Band minimum with Rashba spin–orbit coupling and a Zeeman term, in a rectangular lattice with plane group p2mg

A spin-½ particle in the infinite plane has H = p² + 0.3 p₁σy − 0.3 p₂σx + 0.05 σz + V, where p₁ and p₂ are the components of −i∇ along ∇x and across it (on the side of ∇y), and

V = −0.8 C₁ − C₂ + 0.6 C₃
C₁ = cos y
C₂ = sin x sin y
C₃ = cos 2x cos y

The coordinates are the phases bᵢ·r of the cell's reciprocal basis, so ∇² = ∂x² + 1.5∂y², with energies in units of ħ²b₁²/2m. Reciprocal vectors G = (h, j) have integer entries, and |G|² = h² + 1.5j². Bound its least energy E₁ over all Bloch vectors.

Bounds are rounded outwards (lower ones down, upper ones up), and squared distances are rounded up. Percentages come from the printed numbers.

Term by term V ≥ −(0.8×1 + 1×1 + 0.6×1) = −2.4, and subdividing the cell proves V ≥ v = −1.73. First bound E₀, the least energy of p² + V, whose eigenfunction is positive and so fully symmetric.

function | t = p² | mean square
f₁ = 1 | 0 | 1
f₂ = cos y | 1.5 | 1/2
f₃ = sin x sin y | 2.5 | 1/4
f₄ = cos 2x | 4 | 1/2
f₅ = cos 2x cos y | 5.5 | 1/4
f₆ = cos 2y | 6 | 1/2
f₇ = sin x sin 2y | 7 | 1/4
f₈ = cos 2x cos 2y | 10 | 1/4

C₁f₁ = f₂
C₂f₁ = f₃
C₃f₁ = f₅
Vf₁ = −0.8 f₂ − f₃ + 0.6 f₅
C₁f₂ = (1/2) f₁ + (1/2) f₆
C₂f₂ = (1/2) f₇
C₃f₂ = (1/2) f₄ + (1/2) f₈
Vf₂ = −0.4 f₁ + 0.3 f₄ − 0.4 f₆ − 0.5 f₇ + 0.3 f₈

Orthogonal to f₁ and f₂, p² + V ≥ t + v ≥ 2.5 − 1.73 = 0.77. So E = −0.41 is a lower bound if the Schur complement of p² + V − E on f₁ and f₂ is nonnegative. Each other function lowers that by at most the product of its couplings over t + v − E, which leaves [[a, b], [b, c]], with
a = 0.41 − 0.25/1.18 − 0.09/4.18 ≥ 0.1766
c = 0.955 − 0.045/2.68 − 0.08/4.68 − 0.0625/5.68 − 0.0225/8.68 ≥ 0.9075
b = −0.4
As a > 0 and ac ≥ b², E₀ ≥ −0.41. From above, f₁ + u f₂ has energy (−0.8 u + 0.75 u²)/(1 + 0.5 u²), and u = 0.47 gives E₀ ≤ −0.189. More functions give −0.29978 ≤ E₀ ≤ −0.29977.

Without V the least energy is min [p² − √(0.09 p² + 0.0025)] = −0.05, so E₁ ≥ −1.7800. Multiplying the minimizing spinor plane wave by that eigenfunction gives E₁ ≤ E₀ − 0.05 ≤ −0.3497. Completing squares, H = (p₁ + 0.15σy)² + (p₂ − 0.15σx)² − 0.045 + 0.05σz + V. A gauge field, even a matrix one, can't bring the kinetic energy below that of the spinor's modulus, so this diamagnetic inequality gives E₁ ≥ E₀ − 0.045 − 0.05 ≥ −0.3948. Or give a share s of p² to the spin terms and the rest to V, and add the two parts' least energies. These rows include the best of s = 0.1, 0.2, …, 0.9:

s | spin part ≥ | lattice part ≥ | E₁ ≥
0.2 | −0.1181 | −0.3597 | −0.4778
0.4 | −0.0674 | −0.4464 | −0.5138

V's symmetries, with the spin turned to match and time reversed for each reflection, leave 1/4 of the zone, a quadrilateral with corners Γ = (0, 0), X = (1/2, 0), Y = (0, 1/2) and S = (1/2, 1/2). Keep 142 spinor waves, and use H ≥ p² − 0.3 |p| − 1.78 on the rest, with |p| ≥ |G| − max |k|, in a Schur complement at energy 0.7, to get a lower matrix. Cut the domain into cells, and let μ be the lower matrix's least eigenvalue at k, which is at most the lowest band there. For any point c, μ − |k − c|² is concave in k, so its least value at the corners bounds the whole cell. With rounded entries, eight triangles give E₁ ≥ −0.3729:

corners | μ there | c | squared distance to c | least difference
Γ, (0, 1/4), (1/8, 1/8) | −0.3607, −0.3341, −0.3503 | (0, 0.09) | 0.0122, 0.0384, 0.0175 | −0.3729
Γ, (1/4, 0), (1/8, 1/8) | −0.3607, −0.3383, −0.3503 | (0.08, 0.02) | 0.0070, 0.0295, 0.0186 | −0.3689
(0, 1/4), Y, (1/4, 1/4) | −0.3341, −0.2790, −0.3061 | (0.07, 0.3) | 0.0087, 0.0649, 0.0362 | −0.3439
(1/8, 1/8), (0, 1/4), (1/4, 1/4) | −0.3503, −0.3341, −0.3061 | (0.09, 0.16) | 0.0031, 0.0203, 0.0378 | −0.3544
(1/8, 1/8), (1/4, 0), (1/4, 1/4) | −0.3503, −0.3383, −0.3061 | (0.17, 0.08) | 0.0051, 0.0160, 0.0498 | −0.3559
(1/4, 0), X, (1/4, 1/4) | −0.3383, −0.2273, −0.3061 | (0.25, 0.08) | 0.0096, 0.0721, 0.0434 | −0.3495
(1/4, 1/4), Y, S | −0.3061, −0.2790, −0.1453 | (0.15, 0.35) | 0.0250, 0.0563, 0.1563 | −0.3353
(1/4, 1/4), X, S | −0.3061, −0.2273, −0.1453 | (0.32, 0.2) | 0.0087, 0.0924, 0.1674 | −0.3197

Ritz's value at Γ gives E₁ ≤ −0.360638. The slack is the distance to the best upper bound, as a share of E₀ − E₁ ≈ 0.0609. Now bisect the worst cell repeatedly, each half keeping its parent's bound if that is better. Here the corner values and distances aren't rounded.

method | E₁ ≥ | slack | time
diamagnetic | −0.3948 | 56% | –
sharing, s = 0.2 | −0.4778 | 192% | –
two triangles | −0.4316 | 117% | 46 ms
eight triangles | −0.3727 | 20% | 0.3 s
30 triangles | −0.360694 | 0.092% | 1.1 s
120 triangles | −0.360639 | 0.0016% | 3.9 s

So −0.360639 ≤ E₁ ≤ −0.360638. The spin terms gain between 1.21 and 1.22 times what they do without V. At other couplings:

spin–orbit terms times | E₀ − E₁ | without V | a near-best k
0.5 | [0.0526, 0.0527] | 0.0500 | (0, 0)
1 | [0.0608, 0.0609] | 0.0500 | (0, 0)
1.5 | [0.0849, 0.0850] | 0.0630 | (0.19, 0)